Bounds on the charge gap of a triangular bipyramid in the extended Hubbard model

The five sites have one orbital each, and the nine bonds are 1–2–3–4, 1–3, 1–4, 1–5, 2–4, 2–5 and 3–5. The Hamiltonian is H = −t Σ hᵢⱼ + U Σ nᵢ↑nᵢ↓ + V Σ (nᵢ − 1)(nⱼ − 1), where hᵢⱼ = Σσ (c†ᵢσ cⱼσ + h.c.) hops along a bond. Here t = 1, U = 6 and V = 2 on the bonds, so energies are in units of t.

E(N) is the lowest energy of this finite lattice model with N electrons and any spin. We bound Δ = E(6) + E(4) − 2E(5).

Bounds are rounded outwards (lower ones down, upper ones up, after a tiny safety margin that can shift even round values). Differences and percentages come from the printed numbers.

The one-electron levels are −3.646, 0, 1 (twice) and 1.646, so five free electrons leave an open shell, with one in the two orbitals at 1. The interaction alone is least for occupations such as 11110, 11111 and 21111, with 4, 5 and 6 electrons.

energy | N = 4 | N = 5 | N = 6 | second difference
free electrons | −7.292 | −6.292 | −5.292 | 0.000
least interaction energy | 0 | 0 | 6 | 6
best determinant found (upper bounds) | −4.245 | −2.611 | 2.201 | 3.178
numerical eigenvector (upper bounds) | −4.650 | −2.884 | 1.836 | 2.954

The numerical eigenvectors have spins 0, 1/2 and 1. To prove Δ > 0, lower bounds on E(4) and E(6) must add up to more than 2×(−2.884) = −5.768. For each N we minimize ⟨H⟩ over moments for which ⟨A†B⟩ is a positive semidefinite matrix and ⟨A†(Σnᵢ − N)⟩ = 0, averaging over the 12 permutations of the sites that preserve H, and verify the dual solution in interval arithmetic. For N = 5 every multiplet has a member with total Sᶻ = ½, so that is fixed too. Rung 0 draws A and B from 1, cᵢσ, nᵢ, nᵢ↑nᵢ↓, cᵢ↑cᵢ↓ and the spins Sᵢ, and each later rung adds a family, all together with adjoints, spin-rotated images and i ↔ j.

rung | added | most moments | seconds | E(4) ≥ | E(5) ≥ | E(6) ≥ | Δ ≥ | Δ ≤
0 | – | 39 | 0.1 | −6.745 | −5.745 | 0.047 | −0.930 | 8.676
1 | nᵢ↓cᵢ↑ on the 5 sites | 53 | 0.1 | −6.060 | −4.203 | 0.579 | 0.287 | 5.592
2 | c†c and cc on all 10 pairs (the D, Q and G conditions) | 105 | 0.3 | −4.840 | −3.047 | 1.652 | 2.580 | 3.280
3 | Sᶻᵢcⱼ↑ + S⁻ᵢcⱼ↓ on the 9 bonds | 141 | 0.5 | −4.793 | −2.969 | 1.713 | 2.688 | 3.124
4 | nᵢcⱼ↑ on the 9 bonds | 190 | 0.7 | −4.738 | −2.956 | 1.795 | 2.825 | 3.098
5 | c†ⱼ↓cᵢ↑cᵢ↓ on the 9 bonds | 245 | 0.8 | −4.705 | −2.938 | 1.821 | 2.884 | 3.062
6 | Sᶻᵢcₖ↑ + S⁻ᵢcₖ↓ on the one pair i, k two bonds apart | 252 | 0.8 | −4.685 | −2.909 | 1.825 | 2.908 | 3.004
7 | the spin-½ parts of c†cc, one factor per site, on the 10 connected triples | 309 | 3.6 | −4.652 | −2.885 | 1.835 | 2.951 | 2.956

Rung 1 is the first to prove Δ > 0. By the last, five electrons are favoured over both 4 and 6 for every chemical potential between −2.884 + 4.652 = 1.768 and 1.835 + 2.884 = 4.719. Rung 3 shows that the determinants' 3.178 is too high. The last brackets on the three energies are 0.002, 0.001 and 0.001 wide, which makes that on Δ 0.005 wide, or 0.17% of the trial states' |Δ|.

Rung 7 gives these bounds when it is told less about the sector.

rung 7 with | E(4) ≥ | E(5) ≥ | E(6) ≥ | Δ ≥ | Δ ≤
no condition on Sᶻ | −4.652 | −2.885 | 1.835 | 2.951 | 2.956
only ⟨Σnᵢ⟩ = N | −4.655 | −2.885 | 1.835 | 2.948 | 2.956

These are some of the last rung's uncertified moments, with the symmetry-averaged trial states' in brackets.

moment | N = 4 | N = 5 | N = 6
⟨n₁⟩ | 0.785 (0.786) | 1.063 (1.063) | 1.151 (1.151)
⟨n₄⟩ | 0.823 (0.821) | 0.906 (0.906) | 1.273 (1.273)
Σ⟨nᵢ↑nᵢ↓⟩ | 0.251 (0.251) | 0.389 (0.389) | 1.150 (1.150)

Around other electron numbers, rung 7 gives:

N | E(N) ≥ | E(N) ≤ | Δ ≥ | trial Δ | Δ ≤
2 | −1.693 | −1.692 | – | – | –
3 | −4.198 | −4.197 | 2.049 | 2.052 | 2.054
4 | −4.652 | −4.650 | 2.217 | 2.219 | 2.223
5 | −2.885 | −2.884 | 2.951 | 2.954 | 2.956
6 | 1.835 | 1.836 | 2.993 | 2.995 | 2.997
7 | 9.550 | 9.551 | 2.732 | 2.735 | 2.737
8 | 19.999 | 20.001 | – | – | –